Stretching zero-point energy of methyl hypofluorite

Consider the 5 bonds of methyl hypofluorite (SMILES COF), leaving out all other motion: 1 is O–F (1.435 Å, a = 1.99 Å⁻¹); 2 is C–O (1.404 Å, a = 2.01 Å⁻¹); 3 and 4 are C–H (1.103 Å, a = 1.95 Å⁻¹); 5 is C–H (1.103 Å, a = 1.91 Å⁻¹). With Δrᵢ a bond's extension and aᵢ its Morse parameter, let xᵢ = aᵢΔrᵢ ∈ ℝ, pᵢ = −i∂/∂xᵢ and yᵢ = 1 − exp(−xᵢ). Wilson's kinetic matrix and B3LYP/def2-SVP force constants, rounded and without couplings under 0.4%, give symmetric matrices g and f. In cm⁻¹, H = p·gp + y·fy, with

p·gp = 7.69p₁² + 9.93p₂² + 68.9(p₃² + p₄²) + 66.1p₅² − 2.2p₁p₂ − 4.1(p₂p₃ + p₂p₄) − 2.5p₂p₅ − 3.7p₃p₄ − 3.5(p₃p₅ + p₄p₅),
y·fy = 29200y₁² + 33100y₂² + 34500(y₃² + y₄²) + 36700y₅² + 4900y₁y₂ − 1200y₁y₅ + 3100(y₂y₃ + y₂y₄) + 2100y₂y₅ + 470y₃y₄.

Bound its lowest eigenvalue E. All claims are about this model, not about experiment.

Bounds, including any figure marked "at least", are rounded outwards (lower ones down, upper ones up); within lower bounds, ε and d·η/2 are rounded up, and the bonds' energies down. The percentages below come from the printed numbers.

Uncoupled, each bond would be a Morse oscillator with energy √(gᵢᵢfᵢᵢ) − gᵢᵢ/4, in all 471.942 + 570.826 + 2·1524.543 + 1540.995 = 5632.849. Since |2gᵢⱼpᵢpⱼ| ≤ ε(gᵢᵢpᵢ² + gⱼⱼpⱼ²) for ε = |gᵢⱼ|/√(gᵢᵢgⱼⱼ), and likewise for f, paying for the cross terms leaves the shares (0.874, 0.667, 0.868, 0.868, 0.899) of the gᵢᵢ and (0.902, 0.798, 0.947, 0.947, 0.95) of the fᵢᵢ. So E ≥ 419.05 + 416.61 + 2·1382.87 + 1424.52 = 5025.92, and with one quantum in bond 2 the next level is at least 5849.2.

Completing a square with any vector field F(x) gives p·gp ≥ div F − F·g⁻¹F. Take F = N(y − η) for a matrix N with diagonal d, so that div F = Σdᵢ(1 − yᵢ), and put η = f⁻¹d/2. What remains is a quadratic form, and

E ≥ tr N − d·η/2 whenever f − Nᵀg⁻¹N ⪰ 0.

For N = diag(443.5, 514.7, 1478, 1478, 1492.2) that matrix has the pivots 3200, 5280, 2310, 1810, 2.01, and E ≥ 5406.4 − 49.18. The choice N = √(gf) makes the matrix vanish. Its trace is half the sum of the harmonic frequencies 938.8, 1135.0, 3011.2, 3114.0, 3148.4, which before their rounding is at least 5673.725. It has d = (470.81, 565.04, 1540.51, 1540.51, 1556.86) and η = (0.00806, 0.00521, 0.0219, 0.0219, 0.0212), whose unrounded values give d·η/2 ≤ 53.670.

From above, take the product of exp(−bᵢ(1 − mᵢ)xᵢ + bᵢyᵢ), with b = (61.62, 57.74, 22.38, 22.38, 23.56) and means ⟨y⟩ = m = (0.0081, 0.00533, 0.022, 0.022, 0.0212). Its energy is 2790.37 (kinetic) + 2790.11 (variances) + 53.94 (m·fm). Ritz's method multiplies it by polynomials in y. Each distance below is to the best opposite bound, 5620.1103 or 5620.1140, relative to the anharmonic correction 53.670.

method | bound | distance | time
N diagonal | ≥ 5357.22 | 490% | 20 ms
N on bonds that meet (19 entries) | ≥ 5604.0 | 30% | 40 ms
N full (25 entries) | ≥ 5620.055 | 0.11% | 10 ms
degree 0 (1 function) | ≤ 5634.5 | 27% | 30 ms
degree 2 (21 functions) | ≤ 5620.41 | 0.56% | 30 ms
degree 4 (126 functions) | ≤ 5620.1191 | 0.016% | 50 ms
degree 6 (462 functions) | ≤ 5620.1140 | 0.0069% | 50 ms

Temple's inequality, with the variance 0.8231 at degree 6 and the next level's bound 5849.2, gives E ≥ 5620.1103. That beats the full N. So 5620.1103 ≤ E ≤ 5620.1140 for methyl hypofluorite, and the uncoupled value is too high by at least 12.

Forcing some entries of N to zero, and maximizing its trace again, shows what the 5 kinds of pair with the largest |NᵢⱼNⱼᵢ| are worth; the loss is the fall in the lower bound. Couplings are relative to the geometric mean of the diagonal, and the correlation of the y's is the Ritz state's.

pairs | bonds | in g | in f | correlation | loss
(2,3) (2,4) | C–O, C–H | −0.078 | 0.046 | −0.056 | 43
(3,5) (4,5) | C–H, C–H | −0.026 | 0 | −0.012 | 56
(3,4) | C–H, C–H | −0.027 | 0.007 | −0.016 | 31
(2,5) | C–O, C–H | −0.049 | 0.030 | −0.036 | 14
(1,2) | O–F, C–O | −0.126 | 0.079 | −0.102 | 23

For other masses, recalculate the full N, and the Ritz value at degree 6 with b and m adapted to the new g. A deuteron on bond 3 makes g₃₃ = 37.12 and 5216.073 ≤ E ≤ 5216.138. A deuteron on bond 5 makes g₅₅ = 35.61 and 5212.491 ≤ E ≤ 5212.553. In this model deuterium therefore prefers bond 5 (C–H), by at least 3.5 cm⁻¹.

Gaps and ratios use the printed bounds unless stated. Intermediate decimals and uncertified values are each rounded from full precision. The final lower bound is from Temple's inequality.